A local average in the hard-core lattice gas on the square–octagon lattice

The infinite square–octagon lattice has sites A, B, C and D in each cell (x,y). The bonds are A–B, A–C, A–D(0,−1), B–C(−1,0), B–D, C–D and their translates, where a bare letter means cell 0. Each site holds n = 0 or 1 particles. The Boltzmann weight has a factor (1 − nᵢnⱼ) for each bond and 3^nᵢ for each site. Bound ⟨nᵢ⟩ on site B, averaged over the lattice's symmetries, in any periodic Gibbs state.

Bounds are rounded outwards (lower ones down, upper ones up), and the gaps between them come from the printed numbers.

Averaging over lattice symmetries keeps a state Gibbs. In a Gibbs state any finite set of free sites has Boltzmann probabilities given its boundary (the Dobrushin–Lanford–Ruelle equations), but the boundary's distribution is unknown. So any quantity's average lies between its least and greatest conditional mean, and terms that average to zero by symmetry may be added to it first. The tables give these conditional means, with one boundary state for each distinct row of means, and in each ⟨X⟩ is the wanted average. Boundary states that break an exclusion, or leave the free sites no allowed state, cannot occur and are left out.

Let site 0 = A be free, with the boundary 1 = B, 2 = C, 3 = D(0,−1). Take X = n₀ and Y = (n₁ + n₂ + n₃)/3. By symmetry ⟨X⟩ = ⟨Y⟩.
boundary | odds 0:1 | X | Y | X − (9/13)(X − Y) | X − (3/7)(X − Y)
000 | 1:3 | 3/4 | 0 | 3/13 | 3/7
001 | 1:0 | 0 | 1/3 | 3/13 | 0.143
011 | 1:0 | 0 | 2/3 | 0.462 | 0.286
111 | 1:0 | 0 | 1 | 0.692 | 3/7
X − (9/13)(X − Y) is least at 000 and 001, so ⟨X⟩ ≥ 3/13. X − (3/7)(X − Y) is greatest at 000 and 111, so ⟨X⟩ ≤ 3/7.

Let sites 0 = D(0,−1) and 1 = A be free, with the boundary 2 = B(0,−1), 3 = C(0,−1), 4 = B, 5 = C. Take X = (n₀ + n₁)/2 and Y = (n₂ + n₃ + n₄ + n₅)/4. By symmetry ⟨X⟩ = ⟨Y⟩.
boundary | odds 00:01:10 | X | Y | X − (6/13)(X − Y) | X − (1/10)(X − Y)
0000 | 1:3:3 | 3/7 | 0 | 3/13 | 0.386
0001 | 1:0:3 | 3/8 | 1/4 | 0.317 | 0.363
0011 | 1:0:3 | 3/8 | 1/2 | 0.433 | 31/80
0101 | 1:0:0 | 0 | 1/2 | 3/13 | 0.050
0111 | 1:0:0 | 0 | 3/4 | 0.346 | 0.075
1111 | 1:0:0 | 0 | 1 | 0.462 | 0.100
X − (6/13)(X − Y) is least at 0000 and 0101, so ⟨X⟩ ≥ 3/13. X − (1/10)(X − Y) is greatest at 0011, so ⟨X⟩ ≤ 31/80.

Let sites 0 = A, 1 = B and 2 = C be free, with the boundary 3 = D(0,−1), 4 = C(−1,0), 5 = D, 6 = B(1,0). Take X = n₀, Y = n₃ and V = (n₁ + n₂)/2. By symmetry ⟨X⟩ = ⟨Y⟩ and ⟨V⟩ = ⟨Y⟩.
boundary | odds 000:001:010:011:100 | X | Y | V | X − (11/20)(X − Y) + (12/41)(V − Y) | X − (46/93)(X − Y) + (9/19)(V − Y)
0000 | 1:3:3:9:3 | 3/19 | 0 | 12/19 | 0.256 | 0.379
0001 | 1:0:3:0:3 | 3/7 | 0 | 3/14 | 1467/5740 | 0.318
0010 | 1:0:0:0:3 | 3/4 | 0 | 0 | 0.338 | 47/124
1000 | 1:3:3:9:0 | 0 | 1 | 3/4 | 0.477 | 0.376
1001 | 1:0:3:0:0 | 0 | 1 | 3/8 | 0.367 | 0.199
1010 | 1:0:0:0:0 | 0 | 1 | 0 | 0.257 | 0.021
X − (11/20)(X − Y) + (12/41)(V − Y) is least at 0001, so ⟨X⟩ ≥ 1467/5740. X − (46/93)(X − Y) + (9/19)(V − Y) is greatest at 0010, so ⟨X⟩ ≤ 47/124.

Using every such identity gives a linear program for the boundary states' probabilities. Each row below adds one set of free sites, which replaces any that it contains. Gaps are relative to |⟨nᵢ⟩|, which is 0.332 at the last row's midpoint.
region added | unknowns | ⟨nᵢ⟩ ≥ | ⟨nᵢ⟩ ≤ | gap | time
each single site | 6 | 0.230 | 0.429 | 60% | 0.01 s
D(0,−1), A | 7 | 0.230 | 0.388 | 48% | <0.01 s
A, B | 14 | 0.230 | 0.378 | 45% | 0.01 s
A, B, C | 19 | 0.279 | 0.378 | 30% | 0.01 s
B(0,−1), D(0,−1), A | 36 | 0.299 | 0.378 | 24% | 0.03 s
A, B, C, D | 30 | 0.299 | 0.378 | 24% | 0.02 s
A, B, C, D, A(0,1) | 20 | 0.302 | 0.368 | 20% | 0.01 s
D(0,−1), A, B, C, D, A(0,1) | 24 | 0.311 | 0.368 | 17% | 0.01 s
A, B, C, D, A(0,1), B(0,1), C(0,1) | 64 | 0.312 | 0.353 | 12% | 0.05 s
A, B, C, D, A(0,1), B(0,1), C(0,1), D(0,1) | 48 | 0.312 | 0.352 | 12% | 0.03 s

In row 10, the range is [0.136, 0.429] from one region and its own symmetries alone, [0.310, 0.357] with identities between single sites and [0.312, 0.352] with those between pairs. With the weight 3^(nᵢ) changed to w^(nᵢ), row 10 gives [0.271, 0.286] at w = 3/2, [0.289, 0.313] at w = 2, [0.334, 0.398] at w = 5 and [0.349, 0.433] at w = 8.